Beyond T2 with three-electron density matrices: H₂BS⁻ with B–S at 2.1 Å, (8e, 8o)

The model geometry is planar C2v, with these bond lengths in Å: B–S 1.74; each B–H 1.24. Angle: H1–B–H2 113°. From there B–S is set to 2.1 Å, the pieces moving rigidly. H is the Coulomb Hamiltonian of 8 electrons in the 8 natural orbitals of a ¹A₁ CASSCF/cc-pVDZ solution, with 8 inner orbitals (5 a₁, 1 b₁, 2 b₂) kept full. This finite model is defined by its integrals in double precision, and its lower bounds say nothing about the continuum.

Orbitals (C2v labels; main atomic weights):
1 (a₁): σ(B–H); H 1s 51%, B 2s 35%
2 (b₂): σ(B–H); H 1s 54%, B 2p 45%
3 (a₁): σ(B–S); S 3p 62%, B 2p 25%
4 (b₁): π(B–S); S 3p 80%, B 2p 19%
5 (b₁): π*(B–S); B 2p 74%, S 3p 20%
6 (a₁): σ*(B–S); S 3p 34%, B 2s 29%, B 2p 25%
7 (a₁): σ*(B–H); H 1s 43%, B 2p 27%
8 (b₂): σ*(B–H); B 2p 46%, H 1s 42%, non-valence 11%

The determinant Φ with occupations |22220000⟩ lies at −423.3661 hartree. E is H's lowest singlet eigenvalue, in millihartree (mEh) from there, and −E will be called the correlation energy. How much of the gap that the two-electron conditions leave do the four three-electron conditions close, and which of them matter?

Energy bounds are rounded outwards (lower ones down, upper ones up). The gaps and percentages that follow come from the printed numbers, except the last sentence's shares, which are rounded to add up to 100%.

⟨H⟩ is linear in the one- and two-electron density matrices (the moments), so its minimum under conditions that every state obeys is a lower bound, here certified in interval arithmetic. The minimizing moments are called the optimum. With annihilators a, occupations n = a†a and their total N, ⟨B†B⟩ ≥ 0 for any linear combination B of monomials aa (D), a†a† (Q) or a†a (G). For aaa (T1) or a†aa (T2), the three-electron terms cancel in ⟨B†B + BB†⟩ ≥ 0. The moments are spin-invariant, and obey the sum rules ⟨X(N − 8)⟩ = ⟨XS_z⟩ = 0 for X = 1 or a†a.

Full CI (492 ¹A₁ functions) gives a state Ψ with the leading weights |22220000⟩ 0.927, |22111100⟩ 0.019, |22202000⟩ 0.016, |22020200⟩ 0.011, |11220011⟩ 0.0061, |20220002⟩ 0.0034. Ψ proves E ≤ −80.9555 and is numerically exact, so a lower bound's gap to that is its own slack. With two-electron moments alone:
conditions | E ≥ | gap | gap over −E | seconds
DQG | −93.44 | 12.4845 | 15% | 0.2
DQG+T1 | −84.74 | 3.7845 | 4.7% | 0.4
DQG+T1+T2 | −81.512 | 0.5565 | 0.69% | 3.4

T1 and T2 each ask only that a sum of two squares be positive. With three-electron moments as further unknowns, each square can be held positive alone: ⟨B†B⟩ ≥ 0 for B of type aaa (D3) and a†a†a† (Q3), which add up to T1, and a†aa (E3) and a†a†a (F3), which add up to T2. The sum rules, now also with X = a†a†aa, tie the 56 electron triples to the 28 pairs. The unknowns grow from 352 to 4,488, and the new conditions are matrices of these sizes, by spatial symmetry.
operators | a₁ | a₂ | b₁ | b₂
D3, Q3, spin 1/2 | 52 | 32 | 42 | 42
D3, Q3, spin 3/2 | 12 | 16 | 14 | 14
E3, F3, spin 1/2 | 160 | 96 | 128 | 128
E3, F3, spin 3/2 | 64 | 48 | 56 | 56

Each line below adds some of them to DQG+T1+T2. An eigenvalue is the least value of a condition's mean square over B with coefficients of norm 1, and the last column has those below −10⁻⁵ of the conditions left out, at the optimum found. That optimum is uncertified. Its three-electron moments do not enter ⟨H⟩ and need not be unique, so one violated inequality can sometimes be mended at no cost, even where the whole condition cannot.
added | E ≥ | gap over −E | share of the DQG+T1+T2 gap closed | seconds | eigenvalues
D3 and Q3 | −81.511 | 0.69% | 0.2% | 80 | E3 −0.0055, F3 −0.0055
E3 | −81.1111 | 0.19% | 72% | 74 | D3 −0.00001, Q3 −0.00090, F3 −0.0014
F3 | −81.0932 | 0.17% | 75% | 93 | D3 −0.0016, Q3 −0.00002, E3 −0.0023
E3 and F3 | −80.9909 | 0.044% | 94% | 91 | Q3 −0.00002
all four | −80.9882 | 0.040% | 94% | 99 | –

With D3 and Q3, the optimum violates F3, for example on orbitals 2 [σ(B–H)], 4 [π(B–S)], 5 [π*(B–S)] and 8 [σ*(B–H)]. Take B₁ = a†₄↑a†₈↑a₅↓ and B₂ = a†₂↑a†₅↑a₅↓.
rounded mean of | Ψ | optimum
B₁†B₁ = (1−n₄↑)n₅↓(1−n₈↑) = n₅↓ − n₄↑n₅↓ − n₅↓n₈↑ + n₄↑n₅↓n₈↑ | 0.01832 | 0.01909
B₂†B₂ = (1−n₂↑)(1−n₅↑)n₅↓ | 0.00026 | −0.00004
B₁†B₂ = n₅↓a†₂↑a†₅↑a₈↑a₄↑ | −0.00157 | −0.00172
The last column's −0.00004 for B₂ is already impossible, and the cross term makes it worse. For B = B₁ + 7B₂, ⟨B†B⟩ = 0.01909 − 49×0.00004 − 14×0.00172 = −0.00695, against 0.00908 in Ψ. T2 lets this pass, because the optimum's ⟨BB†⟩ is about 0.50, which makes up for it. Imposing this 2×2 block alone gains next to nothing.

With E3, the optimum violates F3, for example on orbitals 1, 2 [σ(B–H)]. For B = a†₁↑a†₂↑a₂↓, B†B = (1−n₁↑)(1−n₂↑)n₂↓ = n₂↓ − n₁↑n₂↓ − n₂↑n₂↓ + n₁↑n₂↑n₂↓ has the mean 0.00014 in Ψ, but −0.00006 in that optimum. T2 lets this pass, because the optimum's ⟨BB†⟩ is about 0.0014, which makes up for it. Imposing this inequality alone gives E ≥ −81.1107, closing 0.3% of the gap of that rung.

With F3, the optimum violates E3, for example on orbitals 3 [σ(B–S)], 4 [π(B–S)], 5 [π*(B–S)], 6 [σ*(B–S)] and 7, 8 [σ*(B–H)]. Take B₁ = a†₈↓a₄↓a₃↑, B₂ = a†₈↓a₆↑a₅↓ and B₃ = a†₅↑a₈↑a₇↑.
rounded mean of | Ψ | optimum
B₁†B₁ = n₃↑n₄↓(1−n₈↓) = n₃↑n₄↓ − n₃↑n₄↓n₈↓ | 0.9457 | 0.9454
B₂†B₂ = n₅↓n₆↑(1−n₈↓) | 0.0078 | 0.0079
B₃†B₃ = (1−n₅↑)n₇↑n₈↑ | 0.0002 | 0.0001
B₁†B₂ = (1−n₈↓)a†₃↑a†₄↓a₆↑a₅↓ | 0.0764 | 0.0767
B₁†B₃ = a†₃↑a†₄↓a₈↓a†₅↑a₈↑a₇↑ = −a†₃↑a†₄↓a†₅↑a₈↓a₈↑a₇↑ | 0.0000 | 0.0001
B₂†B₃ = a†₅↓a†₆↑a₈↓a†₅↑a₈↑a₇↑ = −a†₅↑a†₅↓a†₆↑a₈↓a₈↑a₇↑ | 0.0000 | 0.0016
For B = B₁ − 9B₂ + 14B₃, the last column gives ⟨B†B⟩ = 0.9454 + 81×0.0079 + 196×0.0001 − 18×0.0767 + 28×0.0001 − 252×0.0016 = −0.1761, against 0.2415 in Ψ. T2 lets this pass, because the optimum's ⟨BB†⟩ is about 6.9, which makes up for it. Imposing this 3×3 block alone gives E ≥ −81.0930, closing 0.1% of the gap of that rung.

The optima can be compared with Ψ. In this selection, n with no arrow counts both spins, and S is an orbital's spin.
rounded mean of | Ψ | all four | DQG+T1+T2 | DQG
n₁ | 1.981 | 1.980 | 1.980 | 1.973
n₂ | 1.977 | 1.977 | 1.976 | 1.973
n₃ | 1.950 | 1.950 | 1.949 | 1.943
n₄ | 1.942 | 1.942 | 1.941 | 1.931
n₅ | 0.061 | 0.061 | 0.062 | 0.073
n₆ | 0.050 | 0.050 | 0.052 | 0.057
n₇ | 0.020 | 0.020 | 0.020 | 0.026
n₈ | 0.019 | 0.019 | 0.019 | 0.024
a†₅↑a†₅↓a₄↓a₄↑ | −0.125 | −0.126 | −0.126 | −0.132
a†₆↑a†₆↓a₃↓a₃↑ | −0.103 | −0.103 | −0.105 | −0.112
a†₈↑a†₈↓a₂↓a₂↑ | −0.060 | −0.060 | −0.060 | −0.067
S₃·S₆ | −0.015 | −0.015 | −0.014 | −0.016
S₄·S₅ | −0.014 | −0.014 | −0.014 | −0.013

So −80.9882 ≤ E ≤ −80.9555. The three-electron conditions divide the gap by about 0.5565/0.0327 = 17, for 29 times the run time. What is left is the sum of the certificate's squares in Ψ. In the one found, before rounding, F3 holds 49%, E3 holds 45%, Q3 holds 5% and the others 1%.